Bottom of the lowest band, from local energies, in an orthorhombic lattice with space group Pnn2

A particle in the infinite continuum has H = −∇² + V, where

V = −2.5 C₁ + 2.5 C₂ + 2.5 C₃ − 5 C₄
C₁ = cos x cos y
C₂ = cos y cos z
C₃ = cos y sin z
C₄ = sin x sin y cos z

The coordinates are the phases bᵢ·r of the cell's reciprocal basis, so ∇² = ∂x² + 0.75∂y² + 1.25∂z², with energies in units of ħ²b₁²/2m. Reciprocal vectors G = (h, j, l) have integer entries, and |G|² = h² + 0.75j² + 1.25l². Bound the least energy E₀, which is measured from V's mean.

Bounds are rounded outwards (lower ones down, upper ones up). Percentages come from the printed numbers.

Term by term V ≥ −(2.5×1 + 2.5×1 + 2.5×1 + 5×1) = −12.5, and subdividing the cell proves V ≥ v = −6.04. To improve on E₀ ≥ −6.04, write H = (∇ + ∇S)†·(∇ + ∇S) + ε, with S real and periodic. Here ε = V + ∇²S − |∇S|² is the local energy of exp(−S). The first term is nonnegative and annihilates exp(−S), so min ε ≤ E₀ ≤ max ε (Barta).

Build S from C₁, C₂, C₃ and C₄. Each symmetrized wave C below has −∇²C = tC, so its coefficient in ∇Cᵢ·∇Cⱼ is that in CᵢCⱼ times (tᵢ + tⱼ − t)/2.

wave | t | size at most
C₁ | 1.75 | 1
C₂ | 2 | 1
C₃ | 2 | 1
C₄ | 3 | 1
C₅ = cos x cos z | 2.25 | 1
C₆ = cos x sin z | 2.25 | 1
C₇ = cos 2y | 3 | 1
C₈ = cos 2x | 4 | 1
C₉ = sin x sin 2y | 4 | 1
C₁₀ = cos 2z | 5 | 1
C₁₁ = sin 2z | 5 | 1
C₁₂ = cos x cos 2y cos z | 5.25 | 1
C₁₃ = cos x cos 2y sin z | 5.25 | 1
C₁₄ = cos 2x cos 2y | 7 | 1
C₁₅ = cos 2y cos 2z | 8 | 1
C₁₆ = cos 2y sin 2z | 8 | 1
C₁₇ = sin 2x sin 2y cos z | 8.25 | 1
C₁₈ = cos 2x cos 2z | 9 | 1
C₁₉ = sin x sin 2y cos 2z | 9 | 1
C₂₀ = sin x sin 2y sin 2z | 9 | 1
C₂₁ = cos 2x cos 2y cos 2z | 12 | 1

C₁² = 1/4 + (1/4) C₇ + (1/4) C₈ + (1/4) C₁₄, so |∇C₁|² = 7/16 + (1/16) C₇ − (1/16) C₈ − (7/16) C₁₄
C₁C₂ = (1/2) C₅ + (1/2) C₁₂, so ∇C₁·∇C₂ = (3/8) C₅ − (3/8) C₁₂
C₁C₃ = (1/2) C₆ + (1/2) C₁₃, so ∇C₁·∇C₃ = (3/8) C₆ − (3/8) C₁₃
C₁C₄ = (1/4) C₁₇, so ∇C₁·∇C₄ = −(7/16) C₁₇
C₂² = 1/4 + (1/4) C₇ + (1/4) C₁₀ + (1/4) C₁₅, so |∇C₂|² = 1/2 + (1/8) C₇ − (1/8) C₁₀ − (1/2) C₁₅
C₂C₃ = (1/4) C₁₁ + (1/4) C₁₆, so ∇C₂·∇C₃ = −(1/8) C₁₁ − (1/2) C₁₆
C₂C₄ = (1/4) C₉ + (1/4) C₁₉, so ∇C₂·∇C₄ = (1/8) C₉ − (1/2) C₁₉
C₃² = 1/4 + (1/4) C₇ − (1/4) C₁₀ − (1/4) C₁₅, so |∇C₃|² = 1/2 + (1/8) C₇ + (1/8) C₁₀ + (1/2) C₁₅
C₃C₄ = (1/4) C₂₀, so ∇C₃·∇C₄ = −(1/2) C₂₀
C₄² = 1/8 − (1/8) C₇ − (1/8) C₈ + (1/8) C₁₀ + (1/8) C₁₄ − (1/8) C₁₅ − (1/8) C₁₈ + (1/8) C₂₁, so |∇C₄|² = 3/8 − (3/16) C₇ − (1/8) C₈ + (1/16) C₁₀ − (1/16) C₁₄ + (1/8) C₁₅ + (3/16) C₁₈ − (3/8) C₂₁

For S = s₁C₁ + s₂C₂ + s₃C₃ + s₄C₄, ε has mean −0.4375 s₁² − 0.5 s₂² − 0.5 s₃² − 0.375 s₄², and its terms include C₁ times −2.5 − 1.75 s₁, C₂ times 2.5 − 2 s₂, C₃ times 2.5 − 2 s₃ and C₄ times −5 − 3 s₄.

The coefficients −10/7, 1.25, 1.25 and −5/3 would make ∇²S cancel V. Tuned for a term-by-term estimate, S = 0.63 C₂ + 0.53 C₃ − 0.68 C₄ gives
ε = −0.5123 − 2.5 C₁ + 1.24 C₂ + 1.44 C₃ − 2.96 C₄ + 0.001975 C₇ + 0.0578 C₈ + 0.1071 C₉ − 0.0144 C₁₀ + 0.083475 C₁₁ + 0.0289 C₁₄ + 0.0002 C₁₅ + 0.3339 C₁₆ − 0.0867 C₁₈ − 0.4284 C₁₉ − 0.3604 C₂₀ + 0.1734 C₂₁.
The waves add up to at most 9.817 in size, so E₀ ≥ −10.33, which is no better than v.

Tuned for the true minimum, S = −0.6 C₁ + 0.66 C₂ + 0.61 C₃ − 0.87 C₄ gives
ε = −0.8451875 − 1.45 C₁ + 1.18 C₂ + 1.28 C₃ − 2.39 C₄ + 0.297 C₅ + 0.2745 C₆ + 0.01845625 C₇ + 0.1171125 C₈ + 0.14355 C₉ − 0.03936875 C₁₀ + 0.10065 C₁₁ − 0.297 C₁₂ − 0.2745 C₁₃ + 0.20480625 C₁₄ − 0.0628625 C₁₅ + 0.4026 C₁₆ + 0.45675 C₁₇ − 0.14191875 C₁₈ − 0.5742 C₁₉ − 0.5307 C₂₀ + 0.2838375 C₂₁.
At (0, 0, 3π/2), ε ≈ −3.27, and subdivision proves −3.34 ≤ ε ≤ 3.2 everywhere.

Since min ε is concave in S, it can be maximized numerically, and then proved by subdivision. The listed waves join S in order of their terms' sizes in the last ε above. The shortfall is measured from the upper end of −2.615 ≤ E₀ ≤ −2.614, which Ritz's method and a Schur complement give in 501 fully symmetric functions (the ground state is positive, so it has that symmetry).

waves in S | rounded coefficients of C₁, C₂, C₃, C₄ | E₀ ≥ | relative shortfall | time
C₁, C₂, C₃ and C₄ | −0.59, 0.66, 0.61, −0.87 | −3.331 | 27% | 0.2 s
+ C₁₉, C₂₀ | −0.59, 0.66, 0.61, −0.83 | −3.326 | 27% (little gain) | 0.4 s
+ C₅, C₁₆, C₁₇ | −0.59, 0.79, 0.84, −0.94 | −3.096 | 18% | 1.2 s
+ C₆, C₁₂, C₁₃, C₁₄, C₂₁ | −0.81, 0.81, 0.81, −1.0 | −2.986 | 14% | 3.6 s
+ C₇, C₈, C₉, C₁₀, C₁₁, C₁₅, C₁₈ | −0.89, 0.83, 0.74, −1.1 | −2.845 | 8.8% | 0.6 s
+ 21 more from the previous row's ε | −0.94, 0.90, 0.79, −1.1 | −2.739 | 4.8% | 1.4 s

Add one wave to C₁, C₂, C₃ and C₄ and optimize again, for six of the 17 others. C₅ with a rounded coefficient of 0.034 gives E₀ ≥ −3.266 (removing 9.1% of the shortfall), C₁₂ with −0.039 gives −3.245 (12%) and C₁₆ with 0.033 gives −3.233 (14%). C₁₇, C₁₉ and C₂₀ each remove little or nothing.

Second-order perturbation theory gives −2.5²×(1/4)/1.75 − 2.5²×(1/4)/2 − 2.5²×(1/4)/2 − 5²×(1/8)/3 ≈ −3.497, which is provably too low, by about 34% of |E₀|.